Quantum free energy of scalar vibrations on the stacked triangular lattice with two types of bond at T = 1/4

The infinite stacked triangular lattice has a site at each integer (r₁,r₂,r₃). Sites that differ by (1,0,0), (0,1,0) or (0,0,1) share a bond of type 1, and those that differ by (1,−1,0) share a bond of type 2. Each site has one displacement u, with mass 1 and a pinning energy (1/2)u². Bonds have energy ½κ(u − u′)², with κ = 2 on type 1 and 1 on type 2. With ħ and Boltzmann's constant 1, bound W, the excess of the quantum over the classical free energy per mode.

Bounds are rounded outwards (lower ones down, upper ones up), and the gaps between them come from the printed numbers.

W is the mean of g = T ln(sinh y/y), y = 2√x, over the eigenvalues x = ω² of D, the matrix of force constants. As a sum of T ln(1 + x/ν²) over Matsubara frequencies ν, g(x) has derivatives of alternating sign. The largest absolute row sum of D is 29, so x ≤ 29, and pinning gives x ≥ 1.

Summing the squares in a row of Dᵏ gives the diagonal of D²ᵏ.
D²: 15² + 6×2² + 2×1² = 251; D⁴: 251² + 2×60² + 4×56² + 2×22² + 10×8² + 14×4² + 2×1² = 84579; D⁶: 4497² + 2×1482² + 4×1302² + 2×390² + 10×336² + 2×180² + 4×156² + 4×150² + 4×132² + 4×48² + 28×24² + 2×21² + 8×12² + 6×8² + 8×6² + 2×1² = 33179525.

For k = 0, 1, …, the moments mₖ = ⟨xᵏ⟩ begin 1, 15, 251, 4497, 84579, 1650765, 33179525, 683027535. The means of (29 − x)xᵏ begin 14, 184, 2782, 45834, 802026, 14692660. Those of (x − 1)xᵏ begin 14, 236, 4246, 80082, 1566186, 31528760, and with both factors 170, 2598, 43052, 756192.

A Gauss, Radau or Lobatto rule replaces the spectrum by a few weighted nodes with the same moments up to order K, fixing none, one or both ends of x's range as nodes. The others are the roots of a polynomial that is orthogonal under the weight which vanishes at those ends. The rule integrates a Hermite interpolant of g, whose remainder has one sign, so rules with a node at 1 give lower bounds and the others upper bounds.
K = 1: Lobatto gives (1/2) g(1) + (1/2) g(29) ≈ 0.0744 + 0.9625, so W ≥ 1.036.
   Gauss gives g(15), so W ≤ 1.252.
K = 2: Radau gives (13/111) g(1) + (98/111) g(118/7) ≈ 0.017 + 1.195, so W ≥ 1.212.
   Radau gives (98/111) g(92/7) + (13/111) g(29) ≈ 1.0101 + 0.2255, so W ≤ 1.236.
K = 3: Lobatto gives 0.07490 g(1) + 0.8677 g(1299/85) + 0.05740 g(29) ≈ 0.0111 + 1.0996 + 0.1105, so W ≥ 1.2212.
   Gauss, from the roots of 13x² − 366x + 2227, gives 0.41093 g(8.8950) + 0.589067 g(19.2588) ≈ 0.35811 + 0.87060, so W ≤ 1.2288.
K = 4: Radau, from the roots of 937x² − 29773x + 217709, gives 0.03336 g(1) + 0.5269 g(11.41) + 0.43970 g(20.367) ≈ 0.0050 + 0.5469 + 0.6741, so W ≥ 1.2260.
   Radau, from the roots of 1273x² − 32447x + 173483, gives 0.30205 g(7.6317) + 0.67716 g(17.857) + 0.02079 g(29) ≈ 0.23580 + 0.95209 + 0.04002, so W ≤ 1.2280.
K = 5: Lobatto, from the roots of 142309x² − 4175886x + 27778028, gives 0.0247171 g(1) + 0.424665 g(10.192) + 0.540284 g(19.152) + 0.0103343 g(29) ≈ 0.00368 + 0.40745 + 0.79558 + 0.01989, so W ≥ 1.22660.
   Gauss, from the roots of 6301x³ − 259425x² + 3153876x − 10528062, gives 0.14762 g(5.4783) + 0.565039 g(14.1704) + 0.28734 g(21.523) ≈ 0.09021 + 0.68043 + 0.45671, so W ≤ 1.22735.

Gaps are relative to the last row's midpoint, W ≈ 1.23, and some odd K are skipped.
K | W ≥ | W ≤ | gap/W
6 | 1.22701 | 1.22726 | 0.020%
7 | 1.22708 | 1.22719 | 0.0089%
8 | 1.227133 | 1.227171 | 0.0031%
10 | 1.2271502 | 1.2271567 | 0.00053%
12 | 1.2271530 | 1.2271542 | 9.8×10⁻⁵%
These rules and 16 exact moments took 0.07 s. The Wigner–Kirkwood series begins 5/2 − 251/45 + 23984/945 − 225544/1575 ≈ −120.9, with growing terms. At K = 8, knowing only x ≤ 58 gives W ≤ 1.227178, and having no ceiling W ≤ 1.227184, which multiply the gap by 1.2 and 1.3. A floor of 0 in place of 1 gives W ≥ 1.227114, which multiplies it by 1.5.

The derivatives of √x and ln x alternate too, so the K = 12 rules put the zero-point energy per mode at 1.902208 ≤ ⟨ω⟩/2 ≤ 1.902230. Applied to T ln(2 sinh y), which includes the classical T ln(ω/T), they give the whole free energy per mode, 1.902189 ≤ f ≤ 1.902217.